Closing an energy window from both sides: 8 electrons in 8 orbitals of ZnHF with its Zn–H bond stretched to 2.20 Å

ZnHF, linear at the metal, with its Zn–H bond stretched from 1.58 to 2.20 Å. It lies along z. Bond lengths in Å: Zn–F 1.76. We keep 8 electrons in 8 localized RHF/def2-SVP orbitals, and freeze the other 32. Filled in the mean field: 1 = σ(Zn–F), 2 = px(F), 3 = py(F), 4 = σ(Zn–H). Empty: 5 = px(Zn), 6 = py(Zn), 7 = σ*(Zn–H), 8 = σ*(Zn–F).

H = Σ h_pq E_pq + ½ Σ (pq|rs)(E_pq E_rs − δ_qr E_ps), where E_pq = a_p†a_q + b_p†b_q, and a and b annihilate up and down electrons. Our bounds are for this finite model, defined by these rounded integrals, with h_pq = h_qp, (pq|rs) = (qp|rs) = (rs|pq) and all others zero. Repulsion integrals under 8 were replaced by their mean field. All energies are in millihartree.
h11 = −5295, h22 = −4685, h33 = −4685, h44 = −1802, h55 = −2004, h66 = −2004, h77 = −1641, h88 = −2604, h14 = −21, h17 = 176, h18 = 782, h25 = 430, h36 = 430, h47 = −110, h48 = −146, h78 = −224
(11|11) = 944, (11|22) = 776, (11|33) = 776, (11|44) = 177, (11|55) = 310, (11|66) = 310, (11|77) = 205, (11|88) = 491, (22|22) = 857, (22|33) = 773, (22|44) = 157, (22|55) = 280, (22|66) = 272, (22|77) = 183, (22|88) = 430, (33|33) = 857, (33|44) = 157, (33|55) = 272, (33|66) = 280, (33|77) = 183, (33|88) = 430, (44|44) = 434, (44|55) = 256, (44|66) = 256, (44|77) = 430, (44|88) = 212, (55|55) = 360, (55|66) = 316, (55|77) = 283, (55|88) = 304, (66|66) = 360, (66|77) = 283, (66|88) = 304, (77|77) = 455, (77|88) = 234, (88|88) = 364
(12|12) = 106, (13|13) = 106, (18|18) = 95, (23|23) = 42, (25|25) = 25, (28|28) = 19, (36|36) = 25, (38|38) = 19, (45|45) = 23, (46|46) = 23, (47|47) = 127, (48|48) = 11, (56|56) = 22, (57|57) = 34, (58|58) = 34, (67|67) = 34, (68|68) = 34, (78|78) = 9
(11|17) = −48, (11|18) = −195, (11|25) = −82, (11|36) = −82, (11|47) = 37, (11|48) = 32, (11|78) = 22, (22|17) = −36, (22|18) = −164, (22|25) = −108, (22|36) = −94, (22|47) = 30, (22|48) = 27, (22|78) = 16, (33|17) = −36, (33|18) = −164, (33|25) = −94, (33|36) = −108, (33|47) = 30, (33|48) = 27, (33|78) = 16, (44|14) = −9, (44|17) = 13, (44|18) = 11, (44|25) = 11, (44|36) = 11, (44|47) = −84, (44|48) = −25, (44|78) = −33, (55|18) = 10, (55|25) = 10, (55|47) = 54, (66|18) = 10, (66|36) = 10, (66|47) = 54, (77|17) = 13, (77|18) = 10, (77|25) = 11, (77|36) = 11, (77|47) = −82, (77|48) = −14, (77|78) = −33, (88|17) = −15, (88|18) = −44, (88|25) = −20, (88|36) = −20, (88|47) = 34, (88|48) = 19, (88|78) = 11
(12|15) = −9, (12|28) = −23, (12|58) = 26, (13|16) = −9, (13|38) = −23, (13|68) = 26, (14|47) = 9, (15|28) = 10, (15|58) = 10, (16|38) = 10, (16|68) = 10, (17|18) = 14, (18|25) = 38, (18|36) = 38, (25|36) = 21, (45|57) = 27, (45|58) = 14, (46|67) = 27, (46|68) = 14, (47|78) = 16, (57|58) = 17, (67|68) = 17

We want a narrow window on the energy E of the lowest singlet. Is the lower bound or the trial state more at fault? The variational 2-RDM (two-electron reduced density matrix) lower bound, or bootstrap, is a semidefinite program. Its unknowns are the one- and two-body moments (expectation values), and it minimizes ⟨H⟩ under conditions that the true state meets. The moments that it finds, the minimizer, need not be those of any state. They can be taken real, and averaged over spin rotations and the changes of orbitals' signs that leave H unchanged. We start with the sum rules ⟨N⟩ = 8, ⟨E_pq N⟩ = 8⟨E_pq⟩ and ⟨S²⟩ = 0, and with ⟨O†O⟩ ≥ 0 for every O that removes two electrons (the P condition), adds two (Q) or moves one (G). At each step we try further conditions, going on to larger ones, up to a limit, if none gains much. We shortlist them by their results, and from that list keep the cheapest that gains at least half as much as the best. We then try some larger trial states, and take the smallest that would gain more than that condition did. As if full CI were out of reach, we allow at most 1499 coefficients.

For orbital 1, say, α1 = a1†a1, β1 = b1†b1, α1′ = 1 − α1, n1 = E11, m1 = 2 − n1, S1 is its spin, and s1 and d1 project on single and double occupation. A configuration lists the number of electrons in each orbital. The upper bound comes from a cheap configuration-interaction (CI) trial state, here CI in the configurations 22220000, 22200020, 02220002, 11221001, 12120101, 21121100, 22202000 and 22200200, at −19118.536. Its main configurations, with their weights rounded down, are 22220000 96.4%, 22200020 3.1%, 02220002 0.12%, 11221001 0.09%, 12120101 0.09%, 21121100 0.05%. We start from the minimizer's likeliest configuration, and add others, now and later, in order of their gains in perturbation theory. Numbers are computed in floating point unless they are called proved. Proved bounds are rounded outwards. Unproved energies and gains can be off by 1 in their last digit, as we round them so that they add up. Working uses the printed numbers, an expectation value given without working uses the unrounded moments, and a 0 may be a small number rounded.

Step 1. P, Q and G give −19125.552, which leaves a gap of 7.016. We show a few of the moments, rounded, in units of 10⁻⁵. We mostly pick ones that differ a lot from the trial state's, or that a test below depends on.
moment | meaning | trial state | minimizer
d5 | px(Zn) doubly occupied | 27 | 139
m4 | holes in σ(Zn–H) | 6422 | 8617
n7 | electrons in σ*(Zn–H) | 6315 | 8143
S2·S5 | spin correlation of px(F) and px(Zn) | −108 | −233
E87 | an electron from σ*(Zn–H) to σ*(Zn–F) | 0 | 1774
E74² | a pair from σ(Zn–H) to σ*(Zn–H) | −34894 | −38390
E63E25 | electrons from py(F) to py(Zn) and from px(Zn) to px(F) | 176 | 745
Against the trial state, the minimizer changes the terms of H that move no electrons by +16.56. Among the others, it saves most on moving an electron from σ*(Zn–H) to σ*(Zn–F) (−5.92), then a pair from σ(Zn–H) to σ*(Zn–H) (−4.44).
With K = n5 + n6 + n7 + n8 electrons excited, ⟨K(K − 1)⟩/⟨K⟩ would be 1 for double excitations alone. It is 1.00 in the trial state and 1.33 in the minimizer, whose excitations come in larger bunches.

Erdahl's T1 condition is ⟨O†O + OO†⟩ ≥ 0 for any sum O of products of three annihilators. The three-body terms cancel. T2 is like T1, but for products of a creator followed by two annihilators. The negative eigenvalues of the whole T1 matrix, over spin orbitals, add up to −3916 in those units, with most weight on products of the orbitals 178 (5%), 445 (4%), 446 (4%) and 478 (4%). Those of T2 add up to −21095, led by 4†47 (3%), 5†78 (2%), 6†78 (2%) and 7†25 (1%).

To find the numbered tests, we scan thousands of simple inequalities at the minimizer, and pick a few that it breaks, favouring short ones with a large estimated gain.

(1) X = α2′ + β5 − α5 takes integer values, so X(X − 1) ≥ 0.
⟨½X(X − 1)⟩ = ⟨α5 − α2′α5 + α2′β5 − α5β5⟩ = 277 − 254 + 98 − 139 = −18, which is impossible. The trial state gives 4.3. Mixing in 18/22.3 ≈ 81% of the trial state would repair it, so alone it can close at most that much of the gap.

(2) This tests the amplitude for moving two electrons from py(F) and px(Zn) to px(F) and py(Zn) with the T2 operators u = b5†a2b6, v = b5†b3a5 and w = a6†a2a5, writing (u,v) for ⟨u†v + vu†⟩.
(u,u) = ⟨α2β5′β6 + α2′β5β6′⟩ = ⟨β6 + α2′β5 − α2′β6 − β5β6⟩ = 277 + 98 − 50 − 68 = 257
(v,v) = ⟨β3α5β5′ + β3′α5′β5⟩ = ⟨α5 − β3′α5 + β3′β5 − α5β5⟩ = 277 − 50 + 60 − 139 = 148
(w,w) = ⟨α2α5α6′ + α2′α5′α6⟩ = ⟨α5 − α2′α5 + α2′α6 − α5α6⟩ = 277 − 254 + 60 − 68 = 15
(u,v) = ⟨−a2†b6†b3a5⟩ = −190
(u,w) = ⟨a6†b6†b5a5⟩ = 55
(v,w) = ⟨a6†b3†b5a2⟩ = 5
For O = u + v − w, (O,O) = 257 + 148 + 15 + 2(−190) − 2(55) − 2(5) = −80, which is impossible. The trial state gives 43. So alone it can close at most 80/123 ≈ 65% of the gap.

Braces limit O to some orbitals. Three sets in braces give the orbitals for each of O's three factors. Doublet or quartet limits O to that spin. We can ask that a few orbitals have a positive reduced density matrix, with only the electron numbers and spins that the other orbitals can complete. Its higher moments are new unknowns, shared with any other condition on those orbitals.
A condition's cost is its number of Lagrange multipliers: one for an equation or inequality, and r(r + 1)/2 for each spin block with r rows, which makes 6304 for P, Q and G. Its least eigenvalue is that of its matrix at the current minimizer, in the moments' units, with a row for each distinct product of operators. Its gain is the rise in the bound when we add it and solve again. A density matrix has a row for each allowed state. Higher moments are chosen to make the least eigenvalue as large as possible, even where kept conditions share them.
To search for good orbitals for a type of condition, we estimate the gains of many choices, solve with up to three of the most promising, and list the best. Other candidates may just take the orbitals of a numbered test. In all we solve with 18 conditions, and list 9. From a long list like this one we also drop some at random, but never the best of all.
condition | cost | least eigenvalue | gain
(1) alone | 1 | – | 0.006
(2) alone | 1 | – | 0.038
density matrix of {2,5} | 15 | −4.4 | 0.006
T2 on {5,6}†{2,3}{5,6} | 172 | −39 | 0.079
T1 on {4,7}{1,6,7}{4,6,8} | 396 | −78 | 0.106
density matrix of {1,4,7,8} | 945 | −2.6 | 0.406
T1 on {2,4,5,6,7,8} | 2695 | −111 | 0.340
T1 on {4,8}{5,6,7,8}{1,2,3,4,5,6,7} | 3468 | −99 | 0.282
quartet T2 on {4,6,7,8}†{1,3,4,6,7,8}{2,3,4,6,7,8} | 3570 | −79 | 0.270
We keep the density matrix of {1,4,7,8}, and the gap falls to 6.610.

We can also lower the upper bound. The trial state has 11 coefficients, one for each spin-adapted configuration, and we try some with more.
trial state | coefficients | fall in energy
the same CI with 22200011, 02220011, 20222000, 22020200, 22020002, 20220002, 11121101 and 12220001 added | 23 | 3.448
multireference CISD (up to two electrons moved from 22220000 or 22200020) | 261 | 4.756
CISDT (up to three electrons moved from 22220000) | 569 | 4.828
CI with at most two singly occupied orbitals | 630 | −0.993
We move to the same CI with 22200011, 02220011, 20222000, 22020200, 22020002, 20220002, 11121101 and 12220001 added, at −19121.984, and the gap falls to 3.162.

Step 2.
moment | meaning | trial state | minimizer
d6 | py(Zn) doubly occupied | 39 | 130
m2m4 | holes in px(F) times holes in σ(Zn–H) | 0 | 571
m3m4 | holes in py(F) times holes in σ(Zn–H) | 0 | 571
E87 | an electron from σ*(Zn–H) to σ*(Zn–F) | 1290 | 1739
E63E25 | electrons from py(F) to py(Zn) and from px(Zn) to px(F) | 318 | 724
⟨K(K − 1)⟩/⟨K⟩ is 1.26, against 1.00 in the trial state.

The negative eigenvalues of T1 add up to −2099, led by 477 (7%), 447 (5%), 145 (5%) and 146 (5%). Those of T2 add up to −13262, led by 4†47 (2%), 5†78 (2%), 6†78 (2%) and 4†25 (2%).

(3) This tests the amplitude for moving two electrons from py(F) and px(Zn) to px(F) and py(Zn) with the T2 operators u = a5†a3a6, v = b6†b2a6 and w = b6†a3b5.
(u,u) = ⟨α3α5′α6 + α3′α5α6′⟩ = ⟨α6 + α3′α5 − α3′α6 − α5α6⟩ = 271 + 56 − 241 − 49 = 37
(v,v) = ⟨β2α6β6′ + β2′α6′β6⟩ = ⟨α6 − β2′α6 + β2′β6 − α6β6⟩ = 271 − 51 + 56 − 130 = 146
(w,w) = ⟨α3β5β6′ + α3′β5′β6⟩ = ⟨β5 − α3′β5 + α3′β6 − β5β6⟩ = 271 − 51 + 87 − 49 = 258
(u,v) = ⟨a3†b6†b2a5⟩ = 4
(u,w) = ⟨a6†b6†b5a5⟩ = 67
(v,w) = ⟨−a6†b2†b5a3⟩ = −182
For O = u − v − w, (O,O) = 37 + 146 + 258 − 2(4) − 2(67) + 2(−182) = −65, which is impossible. The trial state gives 17.6.

(4) The spin of py(F) can couple to py(Zn) only while that holds one electron, and S3·S6 is −¾ in a singlet and ¼ in a triplet. So S3·S6 ≥ −¾ s6.
⟨¾ s6 + S3·S6⟩ = ¾(283) + (−232) = −19.75, which is impossible. The trial state gives 7.5.

Three-positivity is ⟨O†O⟩ ≥ 0 for every O with terms of degree one and three, with the three-body moments as new unknowns.
We solve with 14 conditions, and list 9.
condition | cost | least eigenvalue | gain
(3) with any coefficients | 6 | −23 | 0.021
density matrix of {3,6} | 15 | −3.3 | 0.003
(4) for every choice of orbitals | 56 | – | 0.015
density matrix of {2,3,5,6} | 945 | −0.55 | 0.128
three-positivity on {3,4,6} | 1094 | −45 | 0.017
density matrices of {2,3,5,6} and {4,5,6,7} | 1890 | −0.95 | 0.199
T1 on {2,4,5,6,7,8} | 2695 | −83 | 0.216
T1 on {2,3,4,5,6,7,8} | 6958 | −86 | 0.302
T2 on {4,5,6,7}†{1,2,3}{1,4,5,6,7,8} | 12216 | −77 | 0.282
We keep the density matrices of {2,3,5,6} and {4,5,6,7}, and the gap falls to 2.963.

trial state | coefficients | fall in energy
the same CI with 21221000, 22120100, 22200002 and 02200022 added | 27 | 0.708
CI with no singly occupied orbital (DOCI) | 70 | −7.245
CISD (up to two electrons moved from 22220000) | 153 | 0.745
CISDT (up to three electrons moved from 22220000) | 569 | 1.380
We move to the same CI with 21221000, 22120100, 22200002 and 02200022 added, at −19122.692, and the gap falls to 2.255.

Step 3.
moment | meaning | trial state | minimizer
m2m4 | holes in px(F) times holes in σ(Zn–H) | 0 | 445
m3m4 | holes in py(F) times holes in σ(Zn–H) | 0 | 445
n5n7 | electrons in px(Zn) times electrons in σ*(Zn–H) | 0 | 217
n5n8 | electrons in px(Zn) times electrons in σ*(Zn–F) | 118 | 403
E87 | an electron from σ*(Zn–H) to σ*(Zn–F) | 1421 | 1778
Against the trial state, the minimizer changes the terms of H that move no electrons by +6.44. Among the others, it saves most on moving an electron from σ*(Zn–H) to σ*(Zn–F) (−1.26), then a pair from σ(Zn–H) to σ*(Zn–H) (−1.13), then two electrons from px(F) and py(F) to px(Zn) and py(Zn) (−0.86).
⟨K(K − 1)⟩/⟨K⟩ is 1.20, against 1.00 in the trial state.

The negative eigenvalues of T1 add up to −1256, led by 278 (5%), 378 (5%), 148 (4%) and 145 (4%). Those of T2 add up to −8020, led by 5†78 (2%), 6†78 (2%), 4†47 (2%) and 4†25 (2%).

(5) This tests the amplitude for moving two electrons from σ(Zn–F) and px(Zn) to px(F) and σ*(Zn–F) with the T2 operators u = a5†a7a8, v = a2†a1a7 and w = b7†b5a8.
(u,u) = ⟨α5′α7α8 + α5α7′α8′⟩ = ⟨α5 − α5α7 − α5α8 + α7α8⟩ = 262 − 56 − 86 + 29 = 149
(v,v) = ⟨α1α2′α7 + α1′α2α7′⟩ = ⟨α1′ − α1′α2′ − α1′α7 + α2′α7⟩ = 333 − 21 − 46 + 58 = 324
(w,w) = ⟨β5β7′α8 + β5′β7α8′⟩ = ⟨β7 − β5β7 + β5α8 − β7α8⟩ = 4075 − 56 + 115 − 184 = 3950
(u,v) = ⟨−a2†a8†a5a1⟩ = 207
(u,w) = ⟨a7†b7†b5a5⟩ = 401
(v,w) = 0
For O = 10u − 6v − w, (O,O) = 100(149) + 36(324) + 3950 − 120(207) − 20(401) + 12(0) = −2346, which is impossible. The trial state gives 3166. So alone it can close at most 2346/5512 ≈ 43% of the gap.

T2′ extends T2 by letting each of its two squares add its own single annihilators, on any of the same orbitals, to O.
We solve with 12 conditions, and list 9.
condition | cost | least eigenvalue | gain
(5) alone | 1 | – | 0.002
(5) with any coefficients | 6 | −17 | 0.002
density matrices of {2,4,5}, {2,5,8}, {3,4,6} and {3,6,8} | 420 | −2.1 | 0.137
T1 on {1,3,4,6,7,8} | 2695 | −42 | 0.041
T1 on {2,3,4,5,6,7,8} | 6958 | −44 | 0.162
all of T1 | 15792 | −61 | 0.374
T2′ on {1,3,4,6,8}†{1,4,6,8}{3,4,6,7,8} | 16513 | −76 | 0.119
T2′ on {1,4,5,6,7,8} | 30201 | −121 | 0.373
T2′ on {1,2,3,4,8}†{4,6,7,8}{1,2,3,4,5,6,7} | 37731 | −114 | 0.208
We keep all of T1, and the gap falls to 1.881.

trial state | coefficients | fall in energy
the same CI with 22210001, 11201021, 12100121, 01221002 and 02120102 added | 34 | 0.533
multireference CISD (up to two electrons moved from 22220000 or 22200020) | 261 | 0.600
multireference CISD (up to two electrons moved from 22220000, 22200020 or 22200011) | 387 | 0.641
CISDT (up to three electrons moved from 22220000) | 569 | 0.672
We move to the same CI with 22210001, 11201021, 12100121, 01221002 and 02120102 added, at −19123.225, and the gap falls to 1.348.

Step 4. The unit is now 10⁻⁴.
moment | meaning | trial state | minimizer
m4 | holes in σ(Zn–H) | 824 | 862
n5 | electrons in px(Zn) | 33 | 49
n6 | electrons in py(Zn) | 33 | 49
E87 | an electron from σ*(Zn–H) to σ*(Zn–F) | 152 | 174
E52E63 | electrons from px(F) to px(Zn) and from py(F) to py(Zn) | −548 | −691

The whole T1 matrix has hardly any negative part. The negative eigenvalues of T2 add up to −179, led by 8†18 (4%), 5†25 (3%), 6†36 (3%) and 4†47 (2%).

condition | cost | least eigenvalue | gain
quartet T1 | 1596 | 0 | 0.000
three-positivity on {4,5,6,7,8} | 21330 | −1.5 | 0.153
T2′ on {1,4,5,6,7,8} | 30201 | −3.2 | 0.103
T2′ on {1,3,4,5,6,7,8}†{1,2,3,8}{4,5,6,7,8} | 50816 | −2.1 | 0.192
We keep three-positivity on {4,5,6,7,8}, and the gap falls to 1.195.

trial state | coefficients | fall in energy
the same CI with 22210010, 21101120, 10222001, 12020201, 20122100, 21021200, 11221010 and 12120110 added | 45 | 0.364
CI with a fixed number of electrons in each group of orbitals (2 in {1,8}, 2 in {2,5}, 2 in {3,6}, 2 in {4,7}) | 150 | −3.042
multireference CISD (up to two electrons moved from 22220000, 22200020 or 22200011) | 387 | 0.108
CISDTQ (up to four electrons moved from 22220000) | 1195 | 0.741
We move to the same CI with 22210010, 21101120, 10222001, 12020201, 20122100, 21021200, 11221010 and 12120110 added, at −19123.589, and the gap falls to 0.831.

Step 5.
moment | meaning | trial state | minimizer
m4 | holes in σ(Zn–H) | 835 | 867
n8 | electrons in σ*(Zn–F) | 97 | 110
m4n8 | holes in σ(Zn–H) times electrons in σ*(Zn–F) | 65 | 91
E87 | an electron from σ*(Zn–H) to σ*(Zn–F) | 161 | 176
E74² | a pair from σ(Zn–H) to σ*(Zn–H) | −3825 | −3860
Against the trial state, the minimizer changes the terms of H that move no electrons by +3.07. Among the others, it saves most on moving an electron from σ*(Zn–H) to σ*(Zn–F) (−0.58), then a pair from σ(Zn–H) to σ*(Zn–H) (−0.45), then two electrons from px(F) and py(F) to px(Zn) and py(Zn) (−0.28).

The whole T1 matrix has hardly any negative part. The negative eigenvalues of T2 add up to −95, led by 8†18 (6%), 1†28 (3%), 1†38 (3%) and 5†25 (2%).

condition | cost | least eigenvalue | gain
three-positivity on {1,3,6,7,8} | 21330 | −0.76 | 0.063
T2′ on {1,3,4,5,6,7,8}†{1,2,3,8}{4,5,6,7,8} | 50816 | −1.4 | 0.108
We keep three-positivity on {1,3,6,7,8}, and the gap falls to 0.768.

trial state | coefficients | fall in energy
the same CI with 12210020, 20202020 and 22000220 added | 48 | 0.059
the same CI with 12210020, 20202020, 22000220, 21201020 and 22100120 added | 50 | 0.098
the same CI with 12210020, 20202020, 22000220, 21201020, 22100120, 01221011, 02120111 and 11121110 added | 59 | 0.138
CISDTQ (up to four electrons moved from 22220000) | 1195 | 0.377
We move to the same CI with 12210020, 20202020, 22000220, 21201020 and 22100120 added, at −19123.687, and the gap falls to 0.670.

Step 6.
moment | meaning | trial state | minimizer
m4 | holes in σ(Zn–H) | 840 | 864
n8 | electrons in σ*(Zn–F) | 97 | 109
m4n8 | holes in σ(Zn–H) times electrons in σ*(Zn–F) | 66 | 87
E87 | an electron from σ*(Zn–H) to σ*(Zn–F) | 162 | 176
E74² | a pair from σ(Zn–H) to σ*(Zn–H) | −3839 | −3861

The whole T1 matrix has hardly any negative part. The negative eigenvalues of T2 add up to −79, led by 8†18 (5%), 5†25 (4%), 1†28 (3%) and 5†28 (3%).

condition | cost | least eigenvalue | gain
density matrices of {1,2,3}, {1,2,4}, {1,2,5} and {1,2,6} | 420 | −0.01 | 0.002
quartet T1 | 1596 | 0 | 0.000
three-positivity on {1,2,5,7,8} | 21330 | −1.1 | 0.097
T2′ on {1,2,4,5,6,7,8}†{1,2,5,8}{1,2,3,4,7,8} | 49906 | −2.9 | 0.105
T2′ on {1,3,4,5,6,7,8}†{1,2,3,8}{4,5,6,7,8} | 50816 | −1.0 | 0.064
We keep three-positivity on {1,2,5,7,8}, and the gap falls to 0.573.

trial state | coefficients | fall in energy
the same CI with 01221011 and 02120111 added | 54 | 0.027
the same CI with 01221011, 02120111, 11121110 and 12210011 added | 61 | 0.051
the same CI with 01221011, 02120111, 11121110, 12210011, 21111101, 21201011, 22100111, 22000022 and 20200022 added | 72 | 0.100
CISDTQ (up to four electrons moved from 22220000) | 1195 | 0.279
We move to the same CI with 01221011, 02120111, 11121110, 12210011, 21111101, 21201011, 22100111, 22000022 and 20200022 added, at −19123.787, and the gap falls to 0.473.

We stop here, at our limit of six steps.

These six additions cost 82617. Leaving out each addition in turn would lose 0.054, 0.021, 0.017, 0.082, 0.097 and 0.097. For comparison, with the last trial state, P, Q and G would leave 0.928 with all of T1 at a cost of 15792, or 0.255 with all of T2′ at a cost of 164856.

For the conditions that we kept, the Lagrange multipliers write H as a constant plus terms with nonnegative expectation values (a sum-of-squares certificate, too long to print). Rounding them and the trial state, checking in exact arithmetic and rounding the result outwards proves −19124.261 ≤ E ≤ −19123.786.
Evaluating the certificate in the trial state shows where the remaining gap is, rounded so as to add up: 0.012 in P, 0.006 in Q, 0.145 in G, 0.048 in the density matrix of {1,4,7,8}, 0.040 in the density matrices of {2,3,5,6} and {4,5,6,7}, 0.030 in all of T1, 0.082 in three-positivity on {4,5,6,7,8}, 0.055 in three-positivity on {1,3,6,7,8} and 0.055 in three-positivity on {1,2,5,7,8}. Full CI, which is affordable here, gives −19123.993, so 0.206 of the gap is the trial state's own error.